The ground-state spin of spins 5/2 on a 7-site fragment of the face-centred cubic lattice

All 7 sites have spin s = 5/2. H = Σ J Sᵢ·Sⱼ over 10 bonds:
J = 1 on 1–2, 1–5, 2–3, 2–4, 2–6, 2–7, 3–7, 4–6, 4–7, 6–7
Without diagonalizing, which total spin from 1/2 to 35/2 has the least energy E(S)? M is the total Sᶻ.

Bounds are rounded outwards (lower ones down, upper ones up). Differences and the percentage come from the printed bounds.

Lieb–Mattis fails on the loop 2–3–7–2, with its 3 antiferromagnetic bonds. A best collinear state turns 2, 5, 7 down and frustrates 2–7, 4–6, for an energy −62.5 + 2×12.5 = −37.5 and |M| = 5/2.

S(A) sums the spins on the sites A, and a ⊗ b → c gives the sizes of two spins and of their sum. In a coupled state Sᵢ acts as gᵢS(A) (projection theorem), with g = 1 at first. Joining A to B adds the energy K times the product S(A)·S(B), where K = Σ J gᵢgⱼ over the bonds between them:
  Align S(2,5) to 5: g = 1/2.
  S₄ with S₆, 5/2 ⊗ 5/2 → 4: product (20 − 8.75 − 8.75)/2 = 1.25, K = 1, energy 1.25; g scales by 1/2 and 1/2.
  S₃ with S(4,6), 5/2 ⊗ 4 → 13/2: product (48.75 − 8.75 − 20)/2 = 10, K = 0, energy 0; g scales by (8.75 + 10)/48.75 = 5/13 and 8/13.
  S(3,4,6) with S₇, 13/2 ⊗ 5/2 → 4: product (20 − 48.75 − 8.75)/2 = −18.75, K = 1×(5/13) + 2×1×(4/13) = 1, energy −18.75; g scales by (48.75 − 18.75)/20 = 3/2 and −1/2.
  S₁ with S(3,4,6,7), 5/2 ⊗ 4 → 13/2: product (48.75 − 8.75 − 20)/2 = 10, K = 0, energy 0; g scales by (8.75 + 10)/48.75 = 5/13 and 8/13.
  S(1,3,4,6,7) with S(2,5), 13/2 ⊗ 5 → 3/2: product (3.75 − 48.75 − 30)/2 = −37.5, K = 2×1×(5/13)×(1/2) + 1×(60/169)×(1/2) + 2×1×(48/169)×(1/2) + 1×(−4/13)×(1/2) = 9/13, energy −675/26.
So min E ≤ 1.25 − 18.75 − 675/26 = −565/13, with S = 3/2. A matrix-product state certifies E(3/2) ≤ −43.912. Any sector with a lower bound above that is out.

Split H − 3M into solvable pieces, whose minima add up to a lower bound. M′ is a piece's own M:
  0.6 S₁·S₂ is least at 5/2 ⊗ 5/2 → 0: 0.6×(−8.75) = −5.25
  S₁·S₅ − 3M′ is least at 5/2 ⊗ 5/2 → 2: −5.75 − 3×2 = −11.75
  0.8 S₃·S₇ − 0.8M′ is least at 5/2 ⊗ 5/2 → 0: 0.8×(−8.75) − 0.8×0 = −7
  0.4 S₂·S(1,3) is least at 5/2 ⊗ 5 → 5/2: 0.4×(−15) = −6
  0.2 S₂·S(3,4) − 0.7M′ is least at 5/2 ⊗ 5 → 5/2: 0.2×(−15) − 0.7×(5/2) = −4.75; likewise S₂·S(3,6)
  0.1 S(2,3,7)² is least at spin 1/2: 0.1×0.75 = 0.075
  0.1 S(4,6,7)² − 0.6M′ is least at spin 5/2: 0.1×8.75 − 0.6×(5/2) = −0.625
  0.4 S(2,4,6,7)² − 1.6M′ is least at spin 1: 0.4×2 − 1.6×1 = −0.8
Bonds in several pieces get their full J: 0.6 + 0.4 = 1 on 1–2; 0.4 + 3×0.2 = 1 on 2–3; 0.8 + 0.2 = 1 on 2–4, 2–7, 3–7, 4–6, 4–7 (and bonds equivalent by symmetry). The pieces' fields total 3 on 1, 5; 1.6 + 2×0.7 = 3 on 2; 0.8 + 2×0.7 = 2.2 on 3; 1.6 + 0.7 + 0.6 = 2.9 on 4, 6; 1.6 + 0.8 + 0.6 = 3 on 7. The field missing on single spins costs at most 0.8×(5/2) + 2×0.1×(5/2) = 2.5. Subtract the squares' s(s+1) terms, 19.25. The sum is −5.25 − 11.75 − 7 − 6 − 2×4.75 + 0.075 − 0.625 − 0.8 − 2.5 − 19.25 = −62.6, so at M = S, E(S) ≥ −62.6 + 3S. That reaches −43.912 at S ≈ 6.23, and excludes S ≥ 13/2.

A moment bound minimizes ⟨H⟩ requiring only ⟨O†O⟩ ≥ 0 for spin polynomials O of a given degree (at degree 3, scalars and vectors on connected sites), and that S² acts as S(S+1) in the moments used. Optimality adds two facts about a sector's lowest state: ⟨[H, Sᵢ·Sⱼ×Sₖ]⟩ = 0, and ⟨[O, [H, O]]⟩ ≥ 0 for O = Σ c Sᵢ·Sⱼ. Certified bounds on E(S) (costs are for S = 3/2), with a dash where one wasn't run:
S | multiplets | degree 1 (16 moments, <0.1 s) ≥ | degree 2 (167, <0.1 s) ≥ | + optimality (167, 0.1 s) ≥ | + degree 3 (555, 0.4 s) ≥ | trial ≤
1/2 | 1050 | −50.312 | −42.995 | −42.986 | −42.974 | −42.973
3/2 | 1974 | −51.979 | −43.939 | −43.933 | −43.913 | −43.912
5/2 | 2666 | −52.501 | −43.896 | −43.888 | −43.868 | −43.866
7/2 | 3060 | −51.369 | −42.875 | – | – | –
9/2 | 3150 | −49.778 | −41.298 | – | – | –
11/2 | 2975 | −47.601 | −39.013 | – | – | –
The spins not listed are already excluded.

Degree 1 removes none; degree 2 removes S = 1/2 and 5/2 to 11/2. E(3/2) is enclosed to 0.001 (0.0023% of 43.912). So the ground state has S = 3/2, and not the collinear 5/2. The lowest level of another spin lies between −43.868 + 43.912 = 0.044 and −43.866 + 43.913 = 0.047 higher. In H − hM, no higher spin crosses before h = 0.044.

Uncertified mean ⟨Sᶻᵢ⟩ at M = S = 3/2 in the last relaxation (trial state in brackets): 1.44 (1.44) on {1}, −1.49 (−1.49) on {2}, 1.69 (1.69) on {3}, 1.35 (1.35) on {4,6}, −1.38 (−1.38) on {5}, −1.47 (−1.47) on {7}. Over all sites they add up to M, apart from rounding.